The mixture A₅B₄ in a one-dimensional trap, with Gaussian forces

Five bosons A of mass 1 and four bosons B of mass 1 move in ℝ, each with p²/2m + ½mx² (ħ = ω = 1). A pair at distance r has V = 0.2 exp(−r²/2.25) for AA, V = −0.6 exp(−r²/2.25) for AB and V = −0.4 exp(−r²/2.25) for BB. E is the ground-state energy.

Bounds, including those on the pairs' levels, are rounded outwards (lower ones down, upper ones up). The gap and percentages come from the printed numbers.

The total mass is 5 + 4 = 9. Post's identity makes H − 1/2 a sum of pair terms ½wp² + ½kr² + V, with k = mm′/9 and w = (m + m′)²/(9mm′). Bazley's projection certifies their levels.
pair | number | k | w | √(wk) | first order | level ≥
AA | 10 | 1/9 | 4/9 | 0.2222 | 0.1111 + 0.1455 | 0.2498
AB | 20 | 1/9 | 4/9 | 0.2222 | 0.1111 − 0.4366 | −0.3612
BB | 6 | 1/9 | 4/9 | 0.2222 | 0.1111 − 0.2910 | −0.1977
So E ≥ 0.5 + 10 × 0.2498 − 20 × 0.3612 − 6 × 0.1977 = −5.4122.

The internal kinetic energy of A₅ and B₄ can be reshared, since any normalized mix of pᵢ − P/N, pⱼ − P′/N′ and two species' relative momentum is conjugate to r, with P and P′ their total momenta. A share s from N bosons of total mass M gives like pairs w = 4s/M, and n unlike pairs √w = Σ√(s(N − 1)²/Mn) + √((M + M′)²/9MM′n). A gives 0.09 (was 5/9) to AA and 0.91 (was 4/9) to AB; B gives 0.61 (was 5/9) to AB and 0.39 (was 4/9) to BB (0.36 s to optimize).
pair | w, rounded down | √(wk) | first order | level ≥
AA | 0.09 × 4/5 ≥ 0.072000 | 0.08944 | 0.0447 + 0.1716 | 0.2073
AB | [√(0.91 × 4/25) + √(0.61 × 9/80) + √(9/400)]² ≥ 0.62970 | 0.2645 | 0.1323 − 0.4182 | −0.3215
BB | 0.39 × 1 ≥ 0.39000 | 0.2082 | 0.1041 − 0.2955 | −0.2092
Now E ≥ 0.5 + 10 × 0.2073 − 20 × 0.3215 − 6 × 0.2092 = −5.1122.

From above take exp(−½Σar²), with a = 0.094 for AA, 0.21 for AB and 0.18 for BB. A pair has ⟨r²⟩ = (1/2)R and ⟨exp(−r²/2.25)⟩ = (1 + R/2.25)^(−1/2), where R is its resistance in a network of conductances a. Modes within A have stiffness 5 × 0.094 + 4 × 0.21 = 1.31 and within B have stiffness 5 × 0.21 + 4 × 0.18 = 1.77. Energies are rounded up.
pair | R | (1/4)a(1/m + 1/m′) | (1/4)kR | ⟨V⟩ | all such pairs
AA | 2/1.31 ≈ 1.5267 | 0.04700 | 0.04241 | 0.15438 | 2.43790
AB | (4/5)/1.31 + (3/4)/1.77 + 1/4.200 ≈ 1.2725 | 0.10500 | 0.03535 | −0.47953 | −6.78360
BB | 2/1.77 ≈ 1.130 | 0.09000 | 0.03139 | −0.32635 | −1.22976
With the centre of mass, E ≤ −5.0754.

So −5.1122 ≤ E ≤ −5.0754. The gap 0.0368 is 0.28% of the trial state's Σ|⟨V⟩| = 13.1, and resharing closed 89% of Post's. Gaussians of the unrounded widths overshoot the reshared levels by totals of 0.0128 for AA, 0.0206 for AB and 0.0032 for BB, leaving 0.0002 for the trial state's extra kinetic energy and rounding. Attraction wins, as E is below the free 4.5. Without the trap this state has internal energy −6.894 or less, so some of the atoms bind by themselves.

Changing only AB gives:
V for AB | A's share to AB | Post | reshared | upper
0.6 exp(−r²/2.25) | 0.5 | 11.133 | 11.239 | 12.106
−0.3 exp(−r²/2.25) | 0.82 | −0.545 | −0.397 | −0.371
−1.2 exp(−r²/2.25) | 0.966 | −15.611 | −14.944 | −14.896